Lower bounds from smaller clusters, for charges (−1, +2, −1, −1) of masses (2, 1, 1, 1) in a plane

Four point charges move in a continuous plane, with H = Σ pᵢ²/2mᵢ + Σᵢ<ⱼ qᵢqⱼ/rᵢⱼ and ħ = 1. Particles 1 to 4 have charges −1, +2, −1, −1 and masses 2, 1, 1, 1. E is the bottom of the spectrum, at zero total momentum, with identical particles symmetric in space. Labels such as 12 name groups of particles. Bound E by splitting H.

Bounds are rounded outwards (lower ones down, upper ones up). Gaps, and percentages of them, come from the printed numbers.

If H is split into pieces, E is at least the sum of their ground energies. An attraction −g/r with kinetic energy νk²/2, where the momentum k is conjugate to the separation, has the ground energy −2g²/ν. An isolated pair has ν = 1/mᵢ + 1/mⱼ:
attracting pairs | g | ν | energy alone
12 | 2 | 1.5 | −16/3
23, 24 | 2 | 2 | −4

Drop the repulsions (13, 14, 34) and divide each particle's kinetic energy equally among its attractions. Rounded down, the pairs get ν₁₂ = 5/6; ν₂₃ = ν₂₄ = 4/3, so E ≥ −2[4/(5/6) + 2 × 4/(4/3)] = −21.600. Better, particle 2 gives 0.66 to 12, 0.17 to 23 and 0.17 to 24. Then ν₁₂ = 1.16; ν₂₃ = ν₂₄ = 1.17, and E ≥ −2[4/1.16 + 2 × 4/1.17] ≥ −20.572.

At zero total momentum p₁ can be eliminated, and any combination Σcₙpₙ with cⱼ − cᵢ = 1 (and c₁ = 0) is conjugate to the separation of i and j. A semidefinite program picks
k₁₂ = p₂ + 0.611p₃ + 0.611p₄, ν₁₂ = 1.315
k₂₃ = −0.231p₂ + 0.769p₃ + 0.003p₄, ν₂₃ = 1.704
k₂₄ = −0.231p₂ + 0.003p₃ + 0.769p₄, ν₂₄ = 1.704
To three decimals, Σνk² is 1.497p₂² + 1.499p₃² + 1.499p₄² + 0.999p₂·p₃ + 0.999p₂·p₄ + 0.998p₃·p₄, and twice the kinetic energy is 1.5p₂² + 1.5p₃² + 1.5p₄² + p₂·p₃ + p₂·p₄ + p₃·p₄. Unrounded, the latter minus the former is positive semidefinite. So E ≥ −2[4/1.315 + 2 × 4/1.704] ≥ −15.474.

A triple can also keep part of a repulsion. Each takes a positive part of the kinetic form, which fixes its three ν (rounded here, with their shares of the isolated values; the rest of each is spent in triples that lack that pair). Its energy is at least inf (hφ)/φ for its Hamiltonian h and any φ > 0 (Barta). Here log φ is a polynomial of 255 terms in compactified distances, and Bernstein expansions verify the infimum. With optimized shares:
123 (and likewise 124): potential −1/r₁₂ − 1.12/r₂₃ + 1/r₁₃, with ν₁₂ = 0.7378 (49%), ν₂₃ = 1.0568 (53%), ν₁₃ = 0.5013 (33%). Its pair 12 alone would have −2.711, and the triple is above −3.0830.
234: potential −0.88/r₂₃ − 0.88/r₂₄ + 1/r₃₄, with ν₂₃ = 0.8749 (44%), ν₂₄ = 0.8749 (44%), ν₃₄ = 0.6452 (32%). Its pair 23 alone would have −1.770, and the triple is above −1.8886.
So E ≥ −2 × 3.0830 − 1.8886 ≥ −8.055.

From above, 200 correlated Gaussians give E ≤ −7.516, in ball arithmetic. Relative to that energy:
pieces | E ≥ | gap | seconds
pairs, equal shares | −21.600 | 187% | –
pairs, tuned shares | −20.572 | 174% | –
pairs, mixed momenta | −15.474 | 106% | 0.03
triples | −8.055 | 7.2% | 130
Thus −8.055 ≤ E ≤ −7.516, from the row for triples. Triples close 93% of the gap that pairs leave.

The rest is uncertified. The triples' own trial energies add up to −7.964, so up to about 17% of their gap comes from bounding them, and the rest from the splitting. With the repulsions dropped, the best triples would give about −15.1. In the Gaussian state the repulsion is 3.48 (13, 14) and 1.18 (34), or 59% of the pairs' gap of 7.958. Each triple's mean in that state exceeds its bound. The last column is the loss, relative to |E|, of the best splitting without that triple and its copies.
triple | mean | excess, over all copies | loss without it
123 (×2) | −2.8996 | 0.3668 | 63%
234 | −1.7173 | 0.1713 | 20%

The relaxations' optimal ⟨1/r⟩, beside the Gaussian state's:
pairs | coupling | pairs' optimum | triples' optimum | Gaussians
12 | −2 | 6.08 | 4.6 | 4.75
13, 14 | +1 | dropped | 1.6 | 1.74
23, 24 | −2 | 4.69 | 2.7 | 2.55
34 | +1 | dropped | 1.0 | 1.18